Weighted Anderson clusters for the spin-½ Heisenberg chain of edge-sharing pentagons

Each cell n ∈ ℤ has spins aₙ, bₙ and cₙ of length ½ (ħ = 1), and

H = Σₙ [aₙ·bₙ₊₁ + bₙ·cₙ + cₙ·aₙ₊₁ + aₙ·bₙ].

Bound the ground-state energy per cell, e, by sharing each coupling among its copies in a finite cluster, equally and then optimally.

Gaps come from the printed, rounded bounds.

If the translates of K add up to H, then e is at least K's lowest level. All bounds are verified and rounded outwards. On the consecutive sites a₁, b₁, c₁, a₂, b₂ (written a₁…b₂), equal shares give

K = a₁·b₂ + b₁·c₁ + c₁·a₂ + (1/2) (a₁·b₁ + a₂·b₂).

The sectors of K begin at −(3 + √17)/4 ≈ −1.781 for total spin ½ (5 multiplets), −0.612 for 3/2 (4) and 1 for 5/2 (1). So e ≥ −1.781.

On a₁…c₂, equal shares give

K = a₁·b₂ + (1/2) (b₁·c₁ + b₂·c₂ + a₁·b₁ + a₂·b₂) + c₁·a₂.

The sectors of K begin at −1.7824 for total spin 0 (5 multiplets), −1.628 for 1 (9), −0.520 for 2 (5) and 1 for 3 (1). So e ≥ −1.783.

The lowest multiplet has ⟨b₁·c₁⟩ = −0.09 and ⟨b₂·c₂⟩ = −0.49; ⟨a₁·b₁⟩ = −0.48 and ⟨a₂·b₂⟩ = −0.03. To first order, moving part of a positive coupling to a copy with a higher mean raises the level. Optimizing and rounding gives

K = a₁·b₂ + 0.6 b₁·c₁ + 0.4 b₂·c₂ + c₁·a₂ + 0.3 a₁·b₁ + 0.7 a₂·b₂.

The sectors of K begin at −1.685 for total spin 0, −1.670 for 1, −0.612 for 2 and 1 for 3. So e ≥ −1.685. This cluster's −1.679 in the table below uses the shares before rounding.

Matrix-product states of bond dimension χ give e ≤ −1.236 (χ = 2), −1.353 (χ = 4), −1.384 (χ = 8), −1.397 (χ = 16) and −1.401 (χ = 32 to 48). For 12 of the 25 clusters tried, picked by their results, the table has the lower bound with equal shares, that level's total spin, and the bound with optimized shares. A gap is the distance to −1.401 as a fraction of |e| ≈ 1.401.

cluster | spins | states | equal shares | total spin | gap | optimized | gap | time
a₁…b₂ | 5 | 32 | −1.781 | ½ | 27% | −1.781 | 27% | 0.01 s
a₁…c₂ | 6 | 64 | −1.783 | 0 | 27% | −1.679 | 20% | 0.02 s
c₁…c₃ | 7 | 128 | −1.577 | ½ | 13% | −1.573 | 12% | 0.03 s
b₁…c₃ | 8 | 256 | −1.630 | 0 | 16% | −1.530 | 9.2% | 0.06 s
a₁…c₃ | 9 | 512 | −1.621 | ½ | 16% | −1.506 | 7.5% | 0.09 s
a₁…a₄ | 10 | 1024 | −1.660 | 0 | 18% | −1.506 | 7.5% | 0.1 s
b₁…b₄ | 10 | 1024 | −1.660 | 0 | 18% | −1.506 | 7.5% | 0.1 s
c₁…c₄ | 10 | 1024 | −1.522 | 0 | 8.6% | −1.478 | 5.5% | 0.05 s
a₁…b₄ | 11 | 2048 | −1.541 | ½ | 10% | −1.471 | 5.0% | 0.1 s
a₁…c₄ | 12 | 4096 | −1.580 | 0 | 13% | −1.470 | 4.9% | 0.5 s
c₁…c₅ | 13 | 8192 | −1.522 | ½ | 8.6% | −1.455 | 3.9% | 0.8 s
a₁…b₅ | 14 | 16384 | −1.526 | 0 | 8.9% | −1.446 | 3.2% | 2 s

So −1.446 ≤ e ≤ −1.401. The lower bound comes from the row a₁…b₅, by a separate certificate that is not printed. Optimized, a₁…c₃ already beats the −1.522 of 13 spins with equal shares. The cluster a₁…a₄, which cuts a₀·b₁, c₀·a₁ on the left and a₃·b₄, a₄·b₅, a₄·b₄ on the right, leaves an optimized gap of 0.105, which is 1.4 times the 0.077 of c₁…c₄, which cuts a₁·b₂, b₁·c₁ on the left and a₄·b₅, c₄·a₅ on the right. On a₁…b₄ optimizing gains 0.070. With the rest kept equal, reweighting aₙ·bₙ₊₁ alone recovers 5% of the unrounded gain; bₙ·cₙ alone, 35%; cₙ·aₙ₊₁ alone, 35%; aₙ·bₙ alone, 14% (separate gains need not add up).

On a₁…b₅, the rounded shares below, listed from left to right, prove e ≥ −1.449. This cluster's −1.446 in the table above uses the shares before rounding. At the optimum, some state of the lowest level gives all copies of a term one mean. The means are uncertified.

term | copies' means at equal shares | new shares | common mean at the optimum | trial state
aₙ·bₙ₊₁ | −0.46, −0.44, −0.44, −0.46 | 0.13, 0.37, 0.37, 0.13 | −0.414 | −0.378
bₙ·cₙ | −0.43, −0.48, −0.39, −0.47 | 0.11, 0.29, 0.37, 0.23 | −0.433 | −0.428
cₙ·aₙ₊₁ | −0.47, −0.39, −0.48, −0.43 | 0.23, 0.37, 0.29, 0.11 | −0.433 | −0.428
aₙ·bₙ | −0.41, 0.02, −0.21, 0.02, −0.41 | 0.03, 0.27, 0.4, 0.27, 0.03 | −0.166 | −0.168

Periodic rings have the uncertified energies per cell −1.3328 for 3 cells (above [−1.446, −1.401]), −1.4641 for 4 (below) and −1.3931 for 5 (above).

With coupling J on aₙ·bₙ, the cluster a₁…c₂ has these rounded best shares. The upper bounds use χ ≤ 16.

J | equal-share bound | shares of bₙ·cₙ | aₙ·bₙ | e ≥ | e ≤
0.25 | −1.642 | 0.5, 0.5 | 0.05, 0.2 | −1.621 | −1.328
0.5 | −1.678 | 0.5, 0.5 | 0.1, 0.4 | −1.633 | −1.340
1.5 | −1.938 | 0.75, 0.25 | 0.5, 1 | −1.761 | −1.541
2 | −2.146 | 1, 0 | 1, 1 | −1.869 | −1.823